Band minimum with Raman-type spin–orbit coupling, in a centred rectangular lattice with plane group c2mm

A spin-½ particle in the infinite plane has H = p² + 0.5 p₁σy + 0.1 σz + V, where p₁ and p₂ are the components of −i∇ along ∇x and across it (on the side of ∇y), and

V = 2 C₁ + C₂
C₁ = cos x cos y
C₂ = cos x cos 3y

The coordinates are the phases bᵢ·r of the conventional cell's reciprocal basis, so ∇² = ∂x² + 0.5∂y², with energies in units of ħ²b₁²/2m. Reciprocal vectors G = (h, j) have integer entries with h + j even, and |G|² = h² + 0.5j². Bound its least energy E₁ over all Bloch vectors.

Bounds are rounded outwards (lower ones down, upper ones up), and squared distances are rounded up. Percentages come from the printed numbers.

Term by term, V ≥ v = −(2×1 + 1×1) = −3. First bound E₀, the least energy of p² + V, whose eigenfunction is positive and so fully symmetric.

function | t = p² | mean square
f₁ = 1 | 0 | 1
f₂ = cos x cos y | 1.5 | 1/4
f₃ = cos 2y | 2 | 1/2
f₄ = cos 2x | 4 | 1/2
f₅ = cos x cos 3y | 5.5 | 1/4
f₆ = cos 2x cos 2y | 6 | 1/4
f₇ = cos 4y | 8 | 1/2
f₈ = cos 2x cos 4y | 12 | 1/4

C₁f₁ = f₂
C₂f₁ = f₅
Vf₁ = 2 f₂ + f₅
C₁f₂ = (1/4) f₁ + (1/4) f₃ + (1/4) f₄ + (1/4) f₆
C₂f₂ = (1/4) f₃ + (1/4) f₆ + (1/4) f₇ + (1/4) f₈
Vf₂ = 0.5 f₁ + 0.75 f₃ + 0.5 f₄ + 0.75 f₆ + 0.25 f₇ + 0.25 f₈

Orthogonal to f₁ and f₂, p² + V ≥ t + v ≥ 2 − 3 = −1. So E = −1.553 is a lower bound if the Schur complement of p² + V − E on f₁ and f₂ is nonnegative. Each other function lowers that by at most the product of its couplings over t + v − E, which leaves [[a, b], [b, c]], with
a = 1.553 − 0.25/4.053 ≥ 1.4913
c = 0.76325 − 0.28125/0.553 − 0.125/2.553 − 0.140625/4.553 − 0.03125/6.553 − 0.015625/10.553 ≥ 0.1685
b = 0.5
As a > 0 and ac ≥ b², E₀ ≥ −1.553. From above, f₁ + u f₂ has energy (u + 0.375 u²)/(1 + 0.25 u²), and u = −1 gives E₀ ≤ −0.500. More functions give −0.7277 ≤ E₀ ≤ −0.7276.

Without V the least energy is min [p² − √(0.25 p² + 0.01)] = −0.1025, so E₁ ≥ −3.103. Multiplying the minimizing spinor plane wave by that eigenfunction gives E₁ ≤ E₀ − 0.1025 ≤ −0.830. Completing squares, H = (p₁ + 0.25σy)² + p₂² − 0.0625 + 0.1σz + V. A gauge field, even a matrix one, can't bring the kinetic energy below that of the spinor's modulus, so this diamagnetic inequality gives E₁ ≥ E₀ − 0.0625 − 0.1 ≥ −0.891. Or give a share s of p² to the spin terms and the rest to V, and add the two parts' least energies. These rows include the best of s = 0.1, 0.2, …, 0.9:

s | spin part ≥ | lattice part ≥ | E₁ ≥
0.1 | −0.629 | −0.800 | −1.429
0.3 | −0.221 | −0.981 | −1.202
0.5 | −0.145 | −1.228 | −1.373

V's symmetries, with the spin turned to match and time reversed for each reflection, leave 1/4 of the zone, a quadrilateral with corners Γ = (0, 0), (0, 1), (3/4, 0) and (1/4, 1). Keep 134 spinor waves, and use H ≥ p² − 0.5 |p| − 3.1 on the rest, with |p| ≥ |G| − max |k|, in a Schur complement at energy 0.6, to get a lower matrix. Cut the domain into cells, and let μ be the lower matrix's least eigenvalue at k, which is at most the lowest band there. For any point c, μ − |k − c|² is concave in k, so its least value at the corners bounds the whole cell. With rounded entries, eight triangles give E₁ ≥ −0.949:

corners | μ there | c | squared distance to c | least difference
Γ, (0, 1/2), (1/8, 1/2) | −0.869, −0.835, −0.835 | (0.05, 0.19) | 0.021, 0.051, 0.054 | −0.890
Γ, (1/4, 1/4), (1/8, 1/2) | −0.869, −0.854, −0.835 | (0.07, 0.18) | 0.022, 0.035, 0.055 | −0.891
Γ, (3/8, 0), (1/2, 1/2) | −0.869, −0.852, −0.833 | (0.23, 0.23) | 0.080, 0.048, 0.110 | −0.949
(0, 1/2), (0, 1), (1/8, 1/2) | −0.835, −0.797, −0.835 | (0.06, 0.67) | 0.019, 0.059, 0.019 | −0.856
(1/8, 1/2), (0, 1), (1/4, 1) | −0.835, −0.797, −0.810 | (0.15, 0.72) | 0.025, 0.062, 0.050 | −0.860
(1/8, 1/2), (1/2, 1/2), (1/4, 1) | −0.835, −0.833, −0.810 | (0.31, 0.64) | 0.045, 0.046, 0.069 | −0.880
(1/4, 1/4), (1/2, 1/2), (1/8, 1/2) | −0.854, −0.833, −0.835 | (0.31, 0.42) | 0.019, 0.040, 0.038 | −0.873
(3/8, 0), (3/4, 0), (1/2, 1/2) | −0.852, −0.810, −0.833 | (0.51, 0.18) | 0.035, 0.074, 0.052 | −0.887

Ritz's value at Γ gives E₁ ≤ −0.868826. The slack is the distance to the best upper bound, as a share of E₀ − E₁ ≈ 0.141. Now bisect the worst cell repeatedly, each half keeping its parent's bound if that is better. Here the corner values and distances aren't rounded.

method | E₁ ≥ | slack | time
diamagnetic | −0.891 | 16% | –
sharing, s = 0.3 | −1.202 | 236% | –
two triangles | −1.038 | 120% | 34 ms
eight triangles | −0.946 | 55% | 0.2 s
30 triangles | −0.86982 | 0.70% | 0.8 s
120 triangles | −0.868830 | 0.0028% | 2.5 s

So −0.868830 ≤ E₁ ≤ −0.868826. The spin terms gain between 1.37 and 1.38 times what they do without V. At other couplings:

spin–orbit terms times | E₀ − E₁ | without V | a near-best k
0.5 | [0.110, 0.111] | 0.100 | (0, 0)
1 | [0.141, 0.142] | 0.103 | (0, 0)
1.5 | [0.196, 0.197] | 0.158 | (0.23, 0)